Energy bounds for the spin-1 transverse-field Ising chain with Thue–Morse bonds

An infinite chain has spins Sₙ of length 1 (ħ = 1). A bond of type A adds −SˣₙSˣₙ₊₁ to H, and one of type B adds −0.25 SˣₙSˣₙ₊₁. Each site adds −1.5 Sᶻₙ. The letters are those of the infinite word that A → AB, B → BA generates. Bound the ground-state energy per site, e.

Bounds are rounded outwards (lower ones down, upper ones up). Gaps come from the printed bounds.

The word begins ABBABAABBAABABBABAABABBA. The letter counts transform by [[1, 1], [1, 1]], with leading eigenvalue 2, so A and B have frequencies 1/2 and 1/2. Counting longer words in the substituted ones gives theirs likewise. Share each term equally among the windows of three spins that hold it. H is the sum of the windows' operators, so e is at least the mean of their lowest levels.

bonds | frequency | operator | lowest level
AA | 1/6 | −0.5 Sˣ₁Sˣ₂ − 0.5 Sˣ₂Sˣ₃ − 0.5 Sᶻ₁ − 0.5 Sᶻ₂ − 0.5 Sᶻ₃ | −1.6619
AB | 1/3 | −0.5 Sˣ₁Sˣ₂ − 0.125 Sˣ₂Sˣ₃ − 0.5 Sᶻ₁ − 0.5 Sᶻ₂ − 0.5 Sᶻ₃ | −1.5734
BA | 1/3 | −0.125 Sˣ₁Sˣ₂ − 0.5 Sˣ₂Sˣ₃ − 0.5 Sᶻ₁ − 0.5 Sᶻ₂ − 0.5 Sᶻ₃ | −1.5734
BB | 1/6 | −0.125 Sˣ₁Sˣ₂ − 0.125 Sˣ₂Sˣ₃ − 0.5 Sᶻ₁ − 0.5 Sᶻ₂ − 0.5 Sᶻ₃ | −1.5080

So e ≥ −1.5773.

On four spins equal shares give −1.5682. Shares may depend on the word, if they still add up along the chain. These optimized and rounded ones do better:

bonds | frequency | operator | lowest level
AAB | 1/6 | −0.32 Sˣ₁Sˣ₂ − 0.66 Sˣ₂Sˣ₃ − 0.11 Sˣ₃Sˣ₄ − 0.3 Sᶻ₁ − 0.74 Sᶻ₂ − 1.14 Sᶻ₃ − 0.02 Sᶻ₄ | −2.2984
ABA | 1/6 | −0.02 Sˣ₁Sˣ₂ − 0.02 Sˣ₂Sˣ₃ − 0.02 Sˣ₃Sˣ₄ − 0.04 Sᶻ₂ − 0.04 Sᶻ₃ | −0.0957
ABB | 1/6 | −0.02 Sˣ₁Sˣ₂ − 0.08 Sˣ₂Sˣ₃ − 0.05 Sˣ₃Sˣ₄ − 0.06 Sᶻ₂ − 0.74 Sᶻ₃ | −0.8092
BAA | 1/6 | −0.12 Sˣ₁Sˣ₂ − 0.66 Sˣ₂Sˣ₃ − 0.32 Sˣ₃Sˣ₄ − 0.02 Sᶻ₁ − 1.14 Sᶻ₂ − 0.76 Sᶻ₃ − 0.3 Sᶻ₄ | −2.3178
BAB | 1/6 | −0.12 Sˣ₁Sˣ₂ − 0.96 Sˣ₂Sˣ₃ − 0.11 Sˣ₃Sˣ₄ − 0.02 Sᶻ₁ − 1.44 Sᶻ₂ − 1.44 Sᶻ₃ − 0.02 Sᶻ₄ | −3.0103
BBA | 1/6 | −0.06 Sˣ₁Sˣ₂ − 0.08 Sˣ₂Sˣ₃ − 0.02 Sˣ₃Sˣ₄ − 0.72 Sᶻ₂ − 0.06 Sᶻ₃ | −0.7906

So e ≥ −1.5537.

From above, cut the chain into blocks in symmetrized ground states, so that cut bonds average to zero. For example, open blocks have ground energies −3.087 for A, −3.005 for B, −6.195 for AAB, −6.181 for ABA, −6.098 for ABB and −6.099 for BAB. Optimized cuts give e ≤ −1.529 for blocks of up to 2 spins, −1.5468 for 4, −1.5479 for 6, −1.5482 for 8 and −1.5484 for 10. With up to six, the main blocks are AABAB (31% of the spins), ABAAB (18%) and BAAB (10%). After 10 substitutions A and B become blocks of 1024 and 1024 spins that tile the chain with the frequencies of A and B. On them, matrix-product states of bond dimension 16 have energies of at most −1586.31 and −1586.41, so the mean energy over the mean length gives e ≤ −1.5491.

In the optimized lower bounds below, each window may pass to the next any operator on their common spins, which can beat the shares printed above. A gap is the distance to −1.5491, as a fraction of |e| ≈ 1.5491.

spins | words | equal shares | gap | optimized | gap | time
3 | 4 | −1.5773 | 1.8% | −1.5576 | 0.55% | 0.2 s
4 | 6 | −1.5682 | 1.2% | −1.5503 | 0.077% | 0.7 s

Hence −1.5503 ≤ e ≤ −1.5491. The lower bound comes from the optimized windows of four spins in this table, by a separate certificate that is not printed.